Temple and Lehmann bounds for a Green–Sellin–Zachor potential in the p wave

In the continuum in three dimensions, H = −½∇² + V(r) in atomic units, with V(r) = −(1 + 12/(1 + 1.5(e^(2r) − 1)))/r. Bound the lowest level E with ℓ = 1, using N-term polynomials in r times r² e^(−4r) or in r² times r² e^(−2.5r²) as reduced radial functions. Errors are relative to the binding energy.

Bounds are rounded outwards (lower ones down, upper ones up), and Temple's parameter ρ is rounded down. Errors and the gap come from the printed numbers.

Temple's bound, E ≥ ⟨H⟩ − σ²/(ρ − ⟨H⟩) with σ² = ⟨H²⟩ − ⟨H⟩², follows from (H − E)(H − ρ) ≥ 0. It needs a ρ above ⟨H⟩ and no higher than the rest of this sector's spectrum. Interval arithmetic shows V + 1/r² ≥ −0.244 − 0.1152/sinh²(1.6r) − 14.739072 sech²(1.6r). That Pöschl–Teller potential, a constant plus ½[α²s(s − 1)/sinh²(αr) − α²b(b + 1) sech²(αr)] with α = 1.6, s = 0.9 and b = 2.93, adds ½[−α²(b − s − 2n)²] to that constant for n nodes. It therefore has its second level at −0.244 + ½[−(1.6·0.03)²] ≈ −0.245, so take ρ = −0.25. For reference, node counting gives −2.0407423 < E < −2.0407422. The tables give the N-term Ritz upper bound, that state's variance and Temple bound, and Lehmann's lower bound. Brackets give errors from the middle of the node count's interval.

For u = r² e^(−4r), Hu/u = 7/r − 8 − 12/(r(1.5e^(2r) − 0.5)). ⟨1/r⟩ = 2 and ⟨1/(r(1.5e^(2r) − 0.5))⟩ ≈ 0.653632, so ⟨H⟩ ≈ −1.84358. The square is 49/r² − 112/r + 64 − 168/(r²(1.5e^(2r) − 0.5)) + 192/(r(1.5e^(2r) − 0.5)) + 144/(r²(1.5e^(2r) − 0.5)²), so ⟨H²⟩ ≈ 261.3333 − 224.0000 + 64.0000 − 380.8378 + 125.4973 + 164.1839 ≈ 10.1767 and σ² ≈ 6.7779. Temple subtracts 6.7779/1.5936 ≈ 4.253.
With u normalized and ru added, the matrices of 1, H and H² are S ≈ [[1, 0.625], [0.625, 0.46875]], H ≈ [[−1.84358, −1.03816], [−1.03816, −0.354854]] and G ≈ [[10.1767, 7.23234], [7.23234, 6.4583]]. From the unrounded entries, Ritz's equation is λ² − 1.00696λ − 5.42178 ≈ 0. Lehmann's bound, the best Temple bound in the span, is the root below ρ of det(G − ρH − λ(H − ρS)), here λ² − 0.403007λ − 33.2458 ≈ 0.
N | Ritz | its σ² | its Temple bound | Lehmann
1 | −1.843 (9.7%) | 6.78 | −6.10 (199%) | −6.10 (199%)
2 | −1.878 (8.0%) | 6.17 | −5.67 (178%) | −5.57 (173%)
3 | −2.022 (0.92%) | 1.73 | −3.00 (47%) | −2.57 (26%)
4 | −2.0320 (0.43%) | 0.890 | −2.54 (24%) | −2.29 (12%)
6 | −2.04011 (0.031%) | 0.114 | −2.104 (3.1%) | −2.064 (1.1%)
8 | −2.040685 (0.0028%) | 0.0155 | −2.0494 (0.42%) | −2.0433 (0.13%)
At N = 8 (2.0 s), the Ritz state's innermost 1% of probability carries 83% of σ², and its outermost 1% carries under 1%. The node count's ρ = −0.13 would take Lehmann's bound to −2.0431 (0.12%).

For u = r² e^(−2.5r²), Hu/u = −1/r + 12.5 − 12.5r² − 12/(r(1.5e^(2r) − 0.5)). ⟨1/r⟩ = 4√5/(3√π) ≈ 1.682088, ⟨r²⟩ = 1/2 = 0.5 and ⟨1/(r(1.5e^(2r) − 0.5))⟩ ≈ 0.4296124, so ⟨H⟩ ≈ −0.587437. The square is 1/r² − 25/r + 156.25 + 25r − 312.5r² + 156.25r⁴ + 24/(r²(1.5e^(2r) − 0.5)) − 300/(r(1.5e^(2r) − 0.5)) + 300r/(1.5e^(2r) − 0.5) + 144/(r²(1.5e^(2r) − 0.5)²), so ⟨H²⟩ ≈ 3.33 − 42.05 + 156.25 + 16.82 − 156.25 + 54.69 + 25.08 − 128.88 + 37.02 + 57.43 ≈ 23.44 and σ² ≈ 23.09. Temple subtracts 23.09/0.3374 ≈ 68.44.
Adding r²u gives S ≈ [[1, 0.5], [0.5, 0.35]], H ≈ [[−0.587437, −0.278465], [−0.278465, 0.355252]] and G ≈ [[23.4383, 5.56484], [5.56484, 6.70788]]. From the unrounded entries, Ritz's equation is λ² − 4.28114λ − 2.86231 ≈ 0. Lehmann's is λ² + 56.1169λ − 740.711 ≈ 0.
N | Ritz | its σ² | its Temple bound | Lehmann
1 | −0.5874 (71%) | 23.09 | −69.1 (3290%) | −69.1 (3290%)
2 | −0.5878 (71%) | 23.44 | −70.0 (3330%) | −67.2 (3190%)
3 | −1.28 (37%) | 22.25 | −22.9 (1020%) | −17.4 (753%)
4 | −1.314 (36%) | 24.4 | −24.3 (1090%) | −17.2 (743%)
6 | −1.57 (23%) | 25.6 | −21.0 (929%) | −12.2 (498%)
8 | −1.709 (16%) | 25.9 | −19.5 (856%) | −10.13 (396%)
At N = 8 (1.9 s), the Ritz state's innermost 1% of probability carries 70% of σ², and its outermost 1% carries 1%.

With ρ = −0.25, the tables give at best −2.0433 ≤ E ≤ −2.040685, a gap of 0.13%.